An electron and a repulsive charge in a hard sphere with an electric field

In atomic units and without spin, H = ½p² + 1/r + z in the continuum ball r < 3, with ψ = 0 at its wall. Enclose E, the lowest level with L_z = 0. Levels are counted within that sector.

Bounds are rounded outwards (lower ones and floors down, upper ones up). Gaps come from the printed numbers.

Split off U = z, which is at least −3 in the ball. The rest separates, and local energies bound its first levels:
level | orbital | at least | with U = −3
1 | 1s | 1.279 | −1.721
2 | 2p | 1.720 | −1.280
3 | 3d | 2.382 | −0.618
4 | 2s | 3.173 | 0.173
5 | 4f | 3.214 | 0.214
6 | 3p | 4.083 | 1.083
7 | 5g | 4.197 | 1.197
8 | 4d | 5.267 | 2.267

Try f = (3 − r)Y(0, 0), where Y(ℓ, m) are normalized spherical harmonics with Condon–Shortley signs.
  zY(0, 0) = r[(√3/3)Y(1, 0)], and ⟨r⟩ = 3/2.
With ⟨½p²⟩ = 5/9 and ⟨1/r⟩ = 5/6, E ≤ 5/9 + 5/6 ≤ 1.389, and the variance is 1.521. Temple's bound E ≥ ⟨H⟩ − variance/(ρ − ⟨H⟩) needs a floor ρ under level 2 but above ⟨H⟩, and −1.280 is too low.

To raise it, replace U by sU − 3(1 − s), so that every level rises with s. A floor ρ for one level then stays valid at larger s. There, each negative root of (H − ρ)v = μ(H − ρ)²v in a basis gives a floor ρ + 1/μ for one of the levels below (Lehmann). With 105 polynomials, and each s chosen beforehand from their Ritz values:
s | floor used | new floors, from level 1 | seconds, given the matrices
0.3 | 2.267 for level 8 | −0.994, −0.350, 0.294, 1.011, 1.119, 1.997, 2.101 | 0.005
0.55 | 1.997 for level 6 | −0.537, 0.358, 1.066, 1.632, 1.880 | 0.005
0.6 | 1.880 for level 5 | −0.453, 0.487, 1.219, 1.750 | 0.004
0.75 | 1.750 for level 4 | −0.214, 0.853, 1.665 | 0.004
1 | 1.665 for level 3 | 0.157, 1.405 | 0.004
With ρ = 1.405 as the floor for level 2, the single function f gives E ≥ 1.3889 − 1.521/0.0161 ≥ −94. Four orthogonal functions, each normalized, do better:
function | row of H | row of H² | coefficient
(3 − r)Y(0, 0) | 1.389, −0.441, 0.926, 0 | 3.450, −2.863, 2.700, 0.926 | 5
(3 − r)(r − 3/2)Y(0, 0) | −0.441, 3.500, 0.612, 0 | −2.863, 19.667, 2.790, 0.980 | 1
r(3 − r)Y(1, 0) | 0.926, 0.612, 1.750, 1.000 | 2.700, 2.790, 5.664, 4.333 | −4
r²(3 − r)Y(2, 0) | 0, 0, 1.000, 2.500 | 0.926, 0.980, 4.333, 10.133 | 1
That mixture has ⟨H⟩ ≈ 14.379/43 ≈ 0.334, ⟨H²⟩ ≈ 24.28/43 ≈ 0.565 and variance 0.453, so −0.09 ≤ E ≤ 0.34.

Lehmann's lower bound is Temple's for the best mixture. Here it and Ritz's upper bound use polynomials in r, x, y and z that vanish at the wall, and Δ ≈ 1.25 is the distance to level 2.
degree | functions | Lehmann from 1.405 | Ritz | gap/Δ | seconds, given the matrices
1 | 1 | −94 | 2 | 77 | 0.003
2 | 3 | −0.15 | 0.46 | 0.49 | 0.004
3 | 6 | 0.00 | 0.24 | 0.19 | 0.004
4 | 10 | 0.141 | 0.175 | 0.027 | 0.004
5 | 15 | 0.1558 | 0.1592 | 0.0027 | 0.004
7 | 28 | 0.157233 | 0.157310 | 6.2e-5 | 0.004
9 | 45 | 0.1572953 | 0.1572964 | 8.8e-7 | 0.005
The first floor, −1.280, is below E itself.

The best function has ⟨z⟩ ≈ −1.58 (f has 0), and its largest weights are 0.4500 on Y(1, 0), 0.3862 on Y(0, 0), 0.1412 on Y(2, 0), 0.0207 on Y(3, 0) and 0.0017 on Y(4, 0) (uncertified).

Scaling the applied field:
factor | steps in s | level 2's floor before | after | lower | upper
0.1 | 1 | 1.420 | 1.727 | 1.25711 | 1.25712
0.3 | 2 | 0.820 | 1.750 | 1.10636 | 1.10637
0.7 | 3 | −0.380 | 1.635 | 0.60844 | 0.60845
1 | 5 | −1.280 | 1.405 | 0.15729 | 0.15730
1.3 | 6 | −2.180 | 1.100 | −0.33247 | −0.33246